Bound states of a waveguide link with two leads

· · · · · A →
· · · B C D ·
E F · G · H I
J K L M · · ·
· · · N → · ·

The lettered columns are 3, 2, 2, 2, 3, 3 and 3 wide, and the rows, from the top, 2, 2, 3, 2 and 2 high. Each arrow continues its row or column to infinity. With hard walls, bound the eigenvalues λₙ of −∇² below the continuum.

Bounds are rounded outwards (lower ones down, upper ones up). Gaps and binding energies come from the printed numbers.

The leads are 2 wide, so the continuum's edge is π²/4 = 2.467401. Cutting off the leads and separating these pieces, with Neumann conditions on all sides that aren't entirely wall, can only lower any level that lies below the edge:

piece | size | hard on | levels/π²
A | 3×2 | left, top | (1/6)² + (1/4)² = 13/144; too high: (1/2)² + (1/4)² = 5/16
B | 2×2 | left, top | (1/4)² + (1/4)² = 1/8; too high: (1/4)² + (3/4)² = 5/8
C | 3×2 | bottom, top | too high: 0 + (1/2)² = 1/4
D | 3×2 | right | (1/6)² + 0 = 1/36; too high: (1/2)² + 0 = 1/4
EFJK | 5×5 | left, bottom, top | (1/10)² + (1/5)² = 1/20; (3/10)² + (1/5)² = 13/100; (1/10)² + (2/5)² = 17/100; too high: (3/10)² + (2/5)² = 1/4
G | 2×3 | left, right | too high: (1/2)² + 0 = 1/4
HI | 6×3 | left, right, bottom | (1/6)² + (1/6)² = 1/18; (1/3)² + (1/6)² = 5/36; too high: (1/6)² + (1/2)² = 5/18
L | 2×2 | bottom, top | too high: 0 + (1/2)² = 1/4
M | 2×2 | right | (1/4)² + 0 = 1/16; too high: (1/4)² + (1/2)² = 5/16
N | 2×2 | left, bottom | (1/4)² + (1/4)² = 1/8; too high: (1/4)² + (3/4)² = 5/8

With ten values below 1/4, at most ten levels lie there. Hard walls around AD (3×4, with 25/144), EFJK (5×5, with 2/25, 1/5 and 1/5) and HI (6×3, with 5/36 and 2/9) prove at least six.

Cut each lead off. A hard wall at the cut raises the levels. A Robin wall with the coefficient κ = √(t − ε), where t is that lead's threshold, can only lower any level that lies below the energy ε. With ε at the edge, finite elements (Lehmann–Goerisch from below, Ritz from above) bracket the count:

lead kept, in widths | Robin levels ≥ | hard levels ≤ | count | time
0 | 0.7734, 0.9647, 1.335, 1.771, 1.855, 1.881, 1.973, 2.275, 2.368, 2.524 | 0.7735, 0.9936, 1.435, 1.828, 1.974, 2.001, 2.015, 2.318, 2.637 | 8 to 9 | 0.6 s
1/2 | 0.7734, 0.9814, 1.385, 1.818, 1.914, 1.928, 1.973, 2.288, 2.388, 2.520 | 0.7735, 0.9835, 1.397, 1.823, 1.950, 1.954, 1.974, 2.306, 2.487 | 8 to 9 | 0.6 s
3/2 | 0.7734, 0.9824, 1.390, 1.820, 1.930, 1.939, 1.973, 2.294, 2.401, 2.499 | 0.7735, 0.9826, 1.392, 1.822, 1.933, 1.942, 1.974, 2.299, 2.430, 2.611 | 9 | 1.1 s

Putting ε at each level gives the lower bounds below, and trial tails that decay at the rate κ give the upper ones. Binding is the edge minus the upper bound.

n | κ | lower | upper | binding/edge | gap/binding
1 | 1.301 | 0.773417 | 0.773419 | 68.7% | 0.00012%
2 | 1.218 | 0.982494 | 0.982505 | 60.2% | 0.00074%
3 | 1.037 | 1.39100 | 1.39102 | 43.6% | 0.0019%
4 | 0.8039 | 1.82089 | 1.82091 | 26.2% | 0.0031%
5 | 0.7319 | 1.93145 | 1.93151 | 21.7% | 0.011%
6 | 0.7258 | 1.94045 | 1.94047 | 21.4% | 0.0038%
7 | 0.7028 | 1.97327 | 1.97328 | 20.0% | 0.0020%
8 | 0.4131 | 2.29663 | 2.29667 | 6.92% | 0.023%
9 | 0.2357 | 2.41176 | 2.41180 | 2.25% | 0.072%

So exactly nine levels lie below the edge. The maps give the trial probabilities in percent (uncertified), with the sign of ψ, or ± where both signs matter.

n = 1, with under 1% in the leads:
 ·  ·  ·  ·  · <1  ·
 ·  ·  · <1 <1 <1  ·
46 22  · <1  · <1 <1
21 11 <1 <1  ·  ·  ·
 ·  ·  · <1  ·  ·  ·

n = 2, with under 1% in the leads:
  ·   ·   ·   ·   ·  +7   ·
  ·   ·   ·  <1  +1 +36   ·
 <1  <1   ·  <1   · +46 +10
 <1  <1  <1  <1   ·   ·   ·
  ·   ·   ·  <1   ·   ·   ·

n = 3, with 1% in the leads:
  ·   ·   ·   ·   · +22   ·
  ·   ·   ·  <1  +2 +27   ·
 <1  <1   ·  <1   · −22 −26
 <1  <1  <1  <1   ·   ·   ·
  ·   ·   ·  <1   ·   ·   ·

n = 4, with under 1% in the leads:
  ·   ·   ·   ·   ·  <1   ·
  ·   ·   ·  <1  <1  <1   ·
+33  −9   ·  −1   ·  <1  <1
 ±6 −31  −8  −9   ·   ·   ·
  ·   ·   ·  −3   ·   ·   ·

n = 5, with 4% in the leads:
  ·   ·   ·   ·   ·  <1   ·
  ·   ·   ·  <1  <1  <1   ·
 +9  −3   ·  +7   ·  <1  <1
 ±2  −5  +8 +45   ·   ·   ·
  ·   ·   · +17   ·   ·   ·

n = 6, with 3% in the leads:
  ·   ·   ·   ·   · +19   ·
  ·   ·   ·  <1  <1  ±8   ·
 <1  <1   ·  <1   · −23 +47
 <1  <1  <1  <1   ·   ·   ·
  ·   ·   ·  <1   ·   ·   ·

n = 7, with under 1% in the leads:
  ·   ·   ·   ·   ·  <1   ·
  ·   ·   ·  <1  <1  <1   ·
±24 −34   ·  <1   ·  <1  <1
+40  +2  <1  <1   ·   ·   ·
  ·   ·   ·  <1   ·   ·   ·

n = 8, with 3% in the leads:
  ·   ·   ·   ·   ·  −4   ·
  ·   ·   · +40 +26  ±3   ·
 <1  <1   · +18   ·  −2  +2
 <1  <1  <1  ±1   ·   ·   ·
  ·   ·   ·  −1   ·   ·   ·

n = 9, with 23% in the leads:
  ·   ·   ·   ·   · +18   ·
  ·   ·   ·  +8  ±5 −15   ·
 <1  <1   ·  +6   · +14 −10
 <1  <1  <1  <1   ·   ·   ·
  ·   ·   ·  −1   ·   ·   ·